The ground-state spin of Cu₁₂Ni₄ as a polyhedron of 8 triangles, 4 quadrilaterals and 4 pentagons

Sites 1, 5, 10, 14 are Ni²⁺ (s = 1); sites 2, 3, 4, 6, 7, 8, 9, 11, 12, 13, 15, 16 are Cu²⁺ (s = 1/2). H = Σ J Sᵢ·Sⱼ over 30 bonds (model values, cm⁻¹):
J = 60 on 2–9, 6–15
J = 40 on the path 1–2–…–16, 1–3, 1–12, 2–12, 3–8, 4–6, 4–13, 5–7, 7–16, 8–10, 9–11, 11–16, 13–15, 14–16
Without diagonalizing, which total spin from 0 to 10 has the least energy E(S)? M is the total Sᶻ.

Bounds are rounded outwards (lower ones down, upper ones up). Differences and the percentage come from the printed bounds.

Lieb–Mattis fails on the loop 1–2–3–1, with its 3 antiferromagnetic bonds. A best collinear state turns 2, 3, 4, 6, 7, 10, 12, 14 down and frustrates 10 bonds, for an energy −430 + 2×100 = −230 and |M| = 0.

S(A) sums the spins on the sites A, and a ⊗ b → c gives the sizes of two spins and of their sum. In a coupled state Sᵢ acts as gᵢS(A) (projection theorem), with g = 1 at first. Joining A to B adds the energy K times the product S(A)·S(B), where K = Σ J gᵢgⱼ over the bonds between them:
  Align S(3,12) to 1: g = 1/2.
  Align S(4,7) to 1: g = 1/2.
  Align S(8,11) to 1: g = 1/2.
  Align S(13,16) to 1: g = 1/2.
  S₆ with S₁₅, 1/2 ⊗ 1/2 → 0: product (0 − 0.75 − 0.75)/2 = −0.75, K = 60, energy −45.
  S₂ with S₉, 1/2 ⊗ 1/2 → 0: product (0 − 0.75 − 0.75)/2 = −0.75, K = 60, energy −45.
  S₁ with S(3,12), 1 ⊗ 1 → 0: product (0 − 2 − 2)/2 = −2, K = 2×40×(1/2) = 40, energy −80.
  S(4,7) with S₅, 1 ⊗ 1 → 0: product (0 − 2 − 2)/2 = −2, K = 2×40×(1/2) = 40, energy −80.
  S(8,11) with S₁₀, 1 ⊗ 1 → 0: product (0 − 2 − 2)/2 = −2, K = 2×40×(1/2) = 40, energy −80.
  S(13,16) with S₁₄, 1 ⊗ 1 → 0: product (0 − 2 − 2)/2 = −2, K = 2×40×(1/2) = 40, energy −80.
So min E ≤ −2×45 − 4×80 = −410, with S = 0. A matrix-product state certifies E(0) ≤ −446.36. Any sector with a lower bound above that is out.

Split H − 140M into solvable pieces and their symmetry images, whose minima add up to a lower bound. M′ is a piece's own M:
  20 S₁·S₃ − 30M′ is least at 1 ⊗ 1/2 → 1/2: 20×(−1) − 30×(1/2) = −35; likewise S₁·S₁₂, S₄·S₅, S₅·S₇, S₈·S₁₀, S₁₀·S₁₁, S₁₃·S₁₄ and S₁₄·S₁₆
  20 S₂·S₉ − 20M′ is least at 1/2 ⊗ 1/2 → 0: 20×(−0.75) − 20×0 = −15; likewise S₆·S₁₅
  35 S₃·S₄ − 35M′ is least at 1/2 ⊗ 1/2 → 0: 35×(−0.75) − 35×0 = −26.25; likewise S₇·S₈, S₁₁·S₁₆ and S₁₂·S₁₃
  15 S₃·S₈ − 15M′ is least at 1/2 ⊗ 1/2 → 0: 15×(−0.75) − 15×0 = −11.25; likewise S₄·S₁₃, S₇·S₁₆ and S₁₁·S₁₂
  2.5 S₃·S(4,8) is least at 1/2 ⊗ 1 → 1/2: 2.5×(−1) = −2.5 [8 images]
  10 S(1,2,3)² − 40M′ is least at spin 1: 10×2 − 40×1 = −20 [8 images]
  20 S(2,8)·S(3,9) − 20M′ is least at 1 ⊗ 1 → 0: 20×(−2) − 20×0 = −40; likewise S(2,11)·S(9,12), S(4,15)·S(6,13) and S(6,16)·S(7,15)
Bonds in several pieces get their full J: 2×20 = 40 on 1–2, 1–3, 2–3; 3×20 = 60 on 2–9; 35 + 2×2.5 = 40 on 3–4; 20 + 15 + 2×2.5 = 40 on 3–8 (and bonds equivalent by symmetry). The pieces' fields total 2×40 + 2×30 = 140 on 1, 5, 10, 14; 2×40 + 3×20 = 140 on 2, 6, 9, 15; 40 + 35 + 30 + 20 + 15 = 140 on 3, 4, 7, 8, 11, 12, 13, 16. Subtract the squares' s(s+1) terms, 280. The sum is −8×35 − 2×15 − 4×26.25 − 4×11.25 − 8×2.5 − 8×20 − 4×40 − 280 = −1080, so at M = S, E(S) ≥ −1080 + 140S. That reaches −446.36 at S ≈ 4.53, and excludes S ≥ 5.

A moment bound minimizes ⟨H⟩ requiring only ⟨O†O⟩ ≥ 0 for spin polynomials O of a given degree (at degree 3, scalars and vectors on connected sites), and that S² acts as S(S+1) in the moments used. Optimality adds two facts about a sector's lowest state: ⟨[H, Sᵢ·Sⱼ×Sₖ]⟩ = 0, and ⟨[O, [H, O]]⟩ ≥ 0 for O = Σ c Sᵢ·Sⱼ. Certified bounds on E(S) (costs are for S = 0), with a dash where one wasn't run:
S | multiplets | degree 1 (21 moments, <0.1 s) ≥ | degree 2 (816, 2 s) ≥ | + optimality (816, 3 s) ≥ | + degree 3 (3352, 19 s) ≥ | trial ≤
0 | 4344 | −698.33 | −458.93 | −455.80 | −447.84 | −446.36
1 | 11,139 | −688.33 | −450.20 | −445.65 | −436.75 | −427.47
2 | 13,521 | −668.33 | −428.01 | – | – | –
3 | 11,670 | −638.33 | −391.53 | – | – | –
4 | 7746 | −598.33 | −337.37 | – | – | –
The spins not listed are already excluded.

Degree 1 removes none; degree 2 removes S = 2, 3 and 4; optimality removes S = 1. E(0) is enclosed to 1.48 cm⁻¹ (0.33% of 446.36). So the ground state has S = 0, as the collinear state suggests. The lowest level of another spin lies between −436.75 + 446.36 = 9.61 and −427.47 + 447.84 = 20.37 cm⁻¹ higher.

Uncertified, symmetrized ⟨Sᵢ·Sⱼ⟩ at S = 0 in the last relaxation (trial state in brackets), for one bond of each symmetry class: −0.25 (−0.24) on 1–2, −0.82 (−0.83) on 1–3, 0.02 (0.02) on 2–3, −0.66 (−0.67) on 2–9, −0.13 (−0.11) on 3–4, −0.31 (−0.31) on 3–8.